Three strictly correlated electrons in a dot of 16 squares

In the continuous plane, the density ρ is constant on unit squares, listed with their lowest corners: A (0,0) 0.1, B (1,0) 0.25, C (2,0) 0.3, D (3,0) 0.1, E (0,1) 0.15, F (1,1) 0.3, G (2,1) 0.2, H (3,1) 0.1, J (4,1) 0.2, K (0,2) 0.25, L (1,2) 0.3, M (2,2) 0.1, P (3,2) 0.1, Q (1,3) 0.2, R (2,3) 0.1, Y (3,3) 0.25. Pairs at distance d repel with w = 1/d. V is the least mean repulsion of any plan, a joint distribution of the 3 positions with density ρ.

Bounds on V are rounded outwards (lower ones down, upper ones up). Gaps come from the printed numbers.

With ∫rρ = (6.4, 5.6) and ∫r²ρ = 31.90, the mean d² of a pair is at most (31.90 − 72.32/3) ≈ 7.79, which would need a fixed centre of mass. As w is falling and convex in d², V ≥ 1.074.

A plan on cell centres becomes a continuous one, with the same distances, when all particles slide together across their cells. This one gives V ≤ 1.247:
probability | cells | d² | repulsion, rounded
0.05 | AGQ | 5, 10, 5 | 0.4472 + 0.3162 + 0.4472 = 1.2106
0.05 | AHL | 10, 5, 5 | 0.3162 + 0.4472 + 0.4472 = 1.2106
0.2 | BJL | 10, 4, 10 | 0.3162 + 0.5000 + 0.3162 = 1.1324
0.05 | BLP | 4, 8, 4 | 0.5000 + 0.3536 + 0.5000 = 1.3536
0.1 | CFR | 2, 9, 5 | 0.7071 + 0.3333 + 0.4472 = 1.4876
0.1 | CKM | 8, 4, 4 | 0.3536 + 0.5000 + 0.5000 = 1.3536
0.1 | CKY | 8, 10, 10 | 0.3536 + 0.3162 + 0.3162 = 0.9860
0.1 | DFQ | 5, 13, 4 | 0.4472 + 0.2774 + 0.5000 = 1.2246
0.15 | EGY | 4, 13, 5 | 0.5000 + 0.2774 + 0.4472 = 1.2246
0.05 | FHQ | 4, 4, 8 | 0.5000 + 0.5000 + 0.3536 = 1.3536
0.05 | FKP | 2, 5, 9 | 0.7071 + 0.4472 + 0.3333 = 1.4876

For a lower bound, take any plan and round each coordinate up or down at random, independently and without bias, to a mesh of spacing h. That adds a variance of h²/6 on average, so if w″ ≤ κ the repulsion rises by at most κh²/6 for each pair and axis, or κh² in all. Lowering 1/d to (3c² − d²)/(2c³) for d < c makes κ = 2/c³. Whatever the plan, each cell's weight goes equally to its corners, giving node occupations m. So for any potential u on the nodes, the rounded plan costs at least the mesh bound, Σmu + min(repulsion − Σu), minimized over all their configurations. For h = 1 and c = 2.6, with an optimal u rounded:
y = 0, x = 0, 1, 2, 3, 4: m = 0.025, 0.0875, 0.1375, 0.1, 0.025; u = 0.072, 0.202, 0.261, 0.202, 0.072
y = 1, x = 0, 1, 2, 3, 4, 5: m = 0.0625, 0.2, 0.2625, 0.175, 0.1, 0.05; u = 0.188, 0.37, 0.439, 0.37, 0.188, 0
y = 2, x = 0, 1, 2, 3, 4, 5: m = 0.1, 0.25, 0.225, 0.125, 0.1, 0.05; u = 0.224, 0.419, 0.521, 0.419, 0.224, 0.025
y = 3, x = 0, 1, 2, 3, 4: m = 0.0625, 0.1875, 0.175, 0.1375, 0.0875; u = 0.165, 0.334, 0.396, 0.334, 0.165
y = 4, x = 1, 2, 3, 4: m = 0.05, 0.075, 0.0875, 0.0625; u = 0.165, 0.188, 0.165, 0.05
Rounded down, Σmu is 0.9248 and the minimum is 0.1663, with particles at (2, 1), (2, 1) and (1, 4).

Finer meshes, with upper bounds from sliding plans across cells of side h (the best of which stands for V in gap/V), give
h | nodes | c | mesh bound | κh², rounded up | V ≥ | V ≤ | gap/V | time
1 | 26 | 2.6 | 1.091 | 0.114 | 0.977 | 1.247 | 23% | 0.04 s
1/2 | 83 | 2.3 | 1.141 | 0.042 | 1.099 | 1.194 | 8.0% | 0.1 s
1/3 | 172 | 2.2 | 1.154 | 0.021 | 1.133 | 1.187 | 4.6% | 0.8 s
1/4 | 293 | 2.2 | 1.156 | 0.012 | 1.144 | 1.184 | 3.4% | 3 s

Averages over the finest plan (uncertified):
one electron in | the others' centre | nearest neighbour
A, around (0.5, 0.5) | (2.5, 2.3) | 2.3
B, around (1.5, 0.5) | (2.4, 2.3) | 2.1
C, around (2.5, 0.5) | (2.0, 2.6) | 2.1
D, around (3.5, 0.5) | (1.6, 2.4) | 2.4
E, around (0.5, 1.5) | (2.7, 2.0) | 2.2
F, around (1.5, 1.5) | (2.7, 2.2) | 2.1
G, around (2.5, 1.5) | (1.5, 2.2) | 2.1
H, around (3.5, 1.5) | (1.4, 2.1) | 2.3
J, around (4.5, 1.5) | (1.4, 1.8) | 2.8
K, around (0.5, 2.5) | (2.7, 1.6) | 2.2
L, around (1.5, 2.5) | (2.7, 1.4) | 2.1
M, around (2.5, 2.5) | (1.5, 1.2) | 2.2
P, around (3.5, 2.5) | (1.4, 1.6) | 2.4
Q, around (1.5, 3.5) | (2.4, 1.2) | 2.3
R, around (2.5, 3.5) | (2.0, 1.1) | 2.4
Y, around (3.5, 3.5) | (1.6, 1.4) | 2.6